Anticommutation bounds for the Ising–Dzyaloshinskii–Moriya model on an 8-site fragment of the body-centred cubic lattice

With Pauli matrices X, Y, Z on 8 sites, H is the sum of
−2ZᵢZⱼ + XᵢYⱼ − YᵢXⱼ on i–j = 1–3, 1–4, 2–3, 2–4, 3–5, 3–6, 3–7, 4–7, 5–8, 6–8, 7–8
Bound its lowest eigenvalue E₀.

Bounds, including those on the stars' eigenvalues, are rounded outwards (lower ones down, upper ones up). Percentages come from the printed bounds.

The 33 terms alone give E₀ ≥ −11×2 − 22×1 = −44. If strings P anticommute in pairs, (Σ cP)² = Σ c². Split H into such groups, and add up their minima:
  −2Z₁Z₃ − Y₂X₃ − Y₃X₅ ≥ −√6
  X₁Y₃ + X₃Y₅ − 2Z₃Z₆ ≥ −√6
  −Y₁X₃ + X₂Y₃ − 2Z₃Z₇ ≥ −√6
  −2Z₁Z₄ + X₂Y₄ + X₄Y₇ ≥ −√6
  X₁Y₄ − Y₂X₄ − 2Z₄Z₇ ≥ −√6
  −Y₁X₄ − 2Z₂Z₄ − Y₄X₇ ≥ −√6
  −2Z₂Z₃ − Y₃X₆ + X₃Y₇ ≥ −√6
  −2Z₃Z₅ + X₃Y₆ − Y₃X₇ ≥ −√6
  −2Z₅Z₈ + X₆Y₈ − Y₇X₈ ≥ −√6
  X₅Y₈ − Y₆X₈ − 2Z₇Z₈ ≥ −√6
  −Y₅X₈ − 2Z₆Z₈ + X₇Y₈ ≥ −√6
So E₀ ≥ −11×√6 ≥ −26.945.

Or split H into stars, each with half of each of one site's bonds. Their lowest eigenvalues are at least −2.001 for {1,2,5,6}, −5.001 for {3} and −3.001 for {4,7,8}, so E₀ ≥ −22.008.

From above, take a stabilizer state with Z₁Z₃ = Z₁Z₄ = Z₂Z₃ = Z₃Z₅ = Z₃Z₆ = Z₃Z₇ = Z₅Z₈ = +1. Then Z₂Z₄ = Z₁Z₃·Z₁Z₄·Z₂Z₃ = +1, Z₄Z₇ = Z₁Z₃·Z₁Z₄·Z₃Z₇ = +1, Z₆Z₈ = Z₃Z₅·Z₃Z₆·Z₅Z₈ = +1 and Z₇Z₈ = Z₃Z₅·Z₃Z₇·Z₅Z₈ = +1. The other 22 terms average 0, as each anticommutes with one of these (X₁Y₃ with Z₁Z₄, Y₁X₃ with Z₁Z₄, X₁Y₄ with Z₁Z₃, Y₁X₄ with Z₁Z₃, X₂Y₃ with Z₁Z₃, Y₂X₃ with Z₁Z₃, X₂Y₄ with Z₁Z₄, Y₂X₄ with Z₁Z₄, …). So E₀ ≤ −11×2 = −22.

Diagonalization certifies −22.00001 ≤ E₀ ≤ −21.99999. Relative to that upper bound, the groups are 22% off, the stars 0.036% and the stabilizer state <0.001%. A moment bound minimizes ⟨H⟩ requiring only ⟨O†O⟩ ≥ 0, for O in the span of 1 and:
  the 24 single Paulis (51 moments after symmetry): no gain over −44
  the 33 terms, knowing only which anticommute (Lovász): E₀ ≥ −26.945, 22% off
  the terms, with their true products (156 moments): E₀ ≥ −22.00001, <0.001% off
  + all strings on a site or bond (270 moments, 0.1 s): E₀ ≥ −22.00001, <0.001% off
  + products of touching terms (1035 moments, 2 s): E₀ ≥ −22.00001, <0.001% off
  + products of any two terms (1995 moments, 40 s): E₀ ≥ −22.00001, <0.001% off

Uncertified means of each type of term:
term | Lovász | last relaxation | a ground state
ZZ | 0.816 | 1.000 | 1.000
XY | −0.408 | 0.000 | 0.000
YX | 0.408 | 0.000 | 0.000